Periodic minorants for the fluxonium potential 4φ² − cos φ

A Josephson junction shunted by an inductor, at zero flux, has H = 4n² + V in units of its charging energy, with V = 4φ² − cos φ. Here n = −i d/dφ, and φ runs over the whole line. Bound the two lowest levels, E₀ and E₁.

Bounds, including those on π² and E₁ − E₀, are rounded outwards (lower ones down, upper ones up). Gaps come from the printed numbers.

Replacing the cosine by −1 leaves an oscillator of frequency 8, so E₀ ≥ 3.00 and E₁ ≥ 11.00. To do better, take a whole number M, put z = cos(φ/M), and keep the first J of the positive terms in φ² = M²[2(1 − z) + (1/3)(1 − z)² + (4/45)(1 − z)³ + …], for |φ| ≤ πM. Neumann cuts at ±πM only lower the levels, so in each parity the lesser of the inner level and the least V outside is a lower bound. With M = 1, V > 38.2 outside, as π² > 9.8, and J = 1 gives V ≥ −9z + 8 inside. The inner problem's lowest even and odd states ψ have the sign of a factor G, so μₜ = ∫zᵗGψ dφ are moments of a positive measure (Handy and Bessis). Write (H − E)Gh(z) = GR, with primes for d/dz. Then ∫GRψ dφ = 0 is their recursion.
For E₀, with G = 1 and μ₀ = 1:
  R = (4z² − 4)h″ + 4zh′ + (−9z + 8 − E)h
  −9μₜ₊₁ + [4(t² + 2) − E]μₜ − 4t(t − 1)μₜ₋₂ = 0
  μ₁ = (8 − E)/9
  μ₂ = (96 − 20E + E²)/81
  μ₃ = (1656 − 576E + 44E² − E³)/729
At E = 2.9,
  h = z³ + 4z² + 8.4z + 6.46
  h′ = 3z² + 8z + 8.4
  h″ = 6z + 8
  R = −9z⁴ + 5.1z³ + 8.8z² − 5.7z + 0.946
R is positive for −1 < z < 1, with minimum 0.093 at z ≈ 0.301. As h > 0 too, the local energy E + R/h exceeds E, and E₀ > 2.9 (Barta).
For E₁, with G = sin(φ/2) and μ₀ = 1:
  R = (4z² − 4)h″ + (8z + 4)h′ + (−9z + 9 − E)h
  −9μₜ₊₁ + [(4t² + 4t + 9) − E]μₜ + 4tμₜ₋₁ − 4t(t − 1)μₜ₋₂ = 0
  μ₁ = (9 − E)/9
  μ₂ = (189 − 26E + E²)/81
  μ₃ = (6237 − 1119E + 59E² − E³)/729
At E = 10,
  h = z³ + 5.3z² + 13.8z + 12.7
  h′ = 3z² + 10.6z + 13.8
  h″ = 6z + 10.6
  R = −9z⁴ − 0.7z³ + 9.7z² + 0.7z + 0.1
R is positive for −1 < z < 1, with minimum 0.087 at z ≈ −0.0360. Also h > 0, so E₁ > 10.

The table has the best bounds found for other M and J too, each with an exactly checked h. Diagonalization guides the choice of M, E and the highest moment, and the times leave out the lower orders run first. The gap is from E₀'s lower bound to its best upper bound, which is given below, relative to E₁ − E₀ ≈ 8.38.

M | J | highest moment in either parity | E₀ ≥ | E₁ ≥ | gap | seconds
1 | 1 | 8 | 2.96 | 10.1 | 0.031 | 0.2
1 | 2 | 8 | 3.153 | 11.09 | 0.0076 | 0.2
2 | 1 | 12 | 3.158 | 11.30 | 0.0070 | 0.2
2 | 3 | 16 | 3.21605 | 11.5960 | 6.4×10⁻⁵ | 0.3
3 | 4 | 20 | 3.2165825 | 11.600727 | 5.0×10⁻⁷ | 0.5
4 | 8 | 24 | 3.21658648 | 11.6007703 | 2.4×10⁻⁸ | 0.8

For M = 2 and J = 3 the potential is (−64z³ + 342z² − 2112z + 1789)/45. Moments up to z⁴, z⁸, z¹² and z¹⁶ give E₀ ≥ −0.6, 3.161, 3.21603 and 3.21605.

From above, a Gaussian of variance v, and φ times it, have the energies
  1/v + 4v − exp(−0.5v)
  3/v + 12v − (1 − v) exp(−0.5v)

oscillator states of each parity | v | E₀ ≤ | E₁ ≤
1 | 0.5 | 3.2212 | 11.6106
4 | 0.5 | 3.21658669 | 11.6007731
12 | 0.5 | 3.21658668 | 11.6007730
45 | 0.2 | 3.21658668 | 11.6007730

So the best bounds put the transition energy E₁ − E₀ in [8.38418362, 8.38418652].